Exactly solvable pieces for the spin-1 Heisenberg model on the tetragonal lattice, J = (1, 2/3)

Spins 1 sit on the infinite tetragonal lattice (square layers in a simple stack). Its 3D cell has one site (A), and A(1,0,0) is A shifted by (1,0,0) cells. Each cell's three bonds form two symmetry classes:
class 1, J₁ = 1: A–A(1,0,0), A–A(0,1,0) (in a layer, making sheets)
class 2, J₂ = 2/3: A–A(0,0,1) (between layers, making chains)
H = Σ J Sᵢ·Sⱼ counts each bond once, with ħ = 1. Bound the ground-state energy per site, e.

Decimal bounds are rounded outwards (lower ones down, upper ones up). Gaps and percentages come from the printed numbers.

Let cₖ be the mean of ⟨S·S⟩ over class k. The classes have 2 and 1 bonds per site, so e = 2c₁ + (2/3)c₂. An operator inequality on a small piece, averaged over its symmetry copies, constrains c₁ and c₂ in any state. Minimizing e under such constraints gives a lower bound. A piece's sites are numbered as listed, and a sum of spins shares its letter with its quantum number.

Single bonds allow −2 ≤ c₁, c₂ ≤ 1, so e ≥ −16/3, with the optimum c = (−2, −2).

Stars.
(a) On the four-arm star {A, A(1,0,0), A(−1,0,0), A(0,1,0), A(0,−1,0)}, K = S₂+S₃+S₄+S₅ and T = S₁+K give S₁·K = (1/2)T(T+1) − (1/2)K(K+1) − 1, with minimum −5 at (K, T) = (4, 3) (next −4 at (3, 2), then −3 at (2, 1)). Its four bonds of class 1 give 4c₁ ≥ −5, which the last optimum's −8 violates.
(b) On the six-arm star {A, A(1,0,0), A(−1,0,0), A(0,1,0), A(0,−1,0), A(0,0,1), A(0,0,−1)}, K = S₂+…+S₇ and T = S₁+K give S₁·K = (1/2)T(T+1) − (1/2)K(K+1) − 1, with minimum −7 at (K, T) = (6, 5) (next −6 at (5, 4), then −5 at (4, 3)). Its bonds 1–2, 1–3, 1–4, 1–5 (class 1) and 1–6, 1–7 (class 2) give 4c₁ + 2c₂ ≥ −7, which the last optimum's −12 violates.
By (a) and (b), e = (1/6)(4c₁) + (1/3)(4c₁ + 2c₂) ≥ −5/6 − 7/3 = −19/6, now at c = (−5/4, −1).

Complete multipartite pieces.
(c) On the square {A, A(1,1,0), A(1,0,0), A(0,1,0)} (opposite corners first), K = S₁+S₂, L = S₃+S₄ and T = K+L give K·L = (1/2)T(T+1) − (1/2)L(L+1) − (1/2)K(K+1), with minimum −6 at (K, L, T) = (2, 2, 0) (next −5 at (2, 2, 1)). Its four bonds of class 1 give 4c₁ ≥ −6, which the last optimum's −5 satisfies.
They gain nothing, as c = (−5/4, −1) still satisfies both inequalities kept for these pieces. The other is 2c₁ + 2c₂ ≥ −6, from equal weights on the square {A, A(1,0,1), A(1,0,0), A(0,0,1)} (opposite corners first).

Trial states give upper bounds.
Put A up, reversing with each step along the first, second or third axis. Then 2 of 2 and 1 of 1 bonds are antiparallel, so c = (−1, −1) and e ≤ −8/3 < −2.6666.
On each antiparallel bond, with i up and j down, now apply exp(−2iθ SˣᵢSʸⱼ), and write s = sin θ, u = cos θ. These gates commute, and a partner of spin S shortens a site's mean spin by u^(2S). Summing 2S over a site's partners gives m = 12. With g = uᵐ⁻¹, a gated bond's ⟨S·S⟩ is multiplied by gᵢgⱼ + s(gᵢ + gⱼ):
  c₁ = −u²² − 2su¹¹
  c₂ = −u²² − 2su¹¹
At s = 0.09, c ≈ (−1.08655, −1.08655) and e ≤ −2.8974.

Each row keeps the pieces above it, except in the last column. Gaps run from the exact fractions above to the −2.8974 of the gated state, relative to its magnitude.
pieces added | inequalities kept for these pieces (the strongest for each left side) | e ≥ | gap | e ≥ from these and single bonds
single bonds | 4 | −5.3334 | 84% | −5.3334
stars | 6 | −3.1667 | 9.3% | −3.1667
complete multipartite pieces | 2 | −3.1667 | 9.3% | −4.0000
The last column also rests on:
  for complete multipartite pieces, e = (1/3)(4c₁) + (1/3)(2c₁ + 2c₂) ≥ −2 − 2 = −4
Of the inequalities kept in all rows together, four aren't printed above, as no bound in the table needs them.

So −3.1667 ≤ e ≤ −2.8974. The gated state leaves slack 0.6538 in (a) and 0.4807 in (b). Multiplied by 1/6 and 1/3, that is 40.5% and 59.5% of the gap of 0.2693. With e ≤ −2.8974, single bonds and the lettered inequalities force −1.250 ≤ c₁ ≤ −0.846; −1.808 ≤ c₂ ≤ −0.596.

Varying J₂ alone also uses:
  2c₁ + 2c₂ ≥ −5, from equal weights on the four-arm star {A, A(1,0,0), A(−1,0,0), A(0,0,1), A(0,0,−1)}
The bound is then a broken line:
J₂ | optimal c | e ≥
0 to 1 | (−5/4, −1) | −5/2 − J₂
1 to 2 | (−1, −3/2) | −2 − (3/2)J₂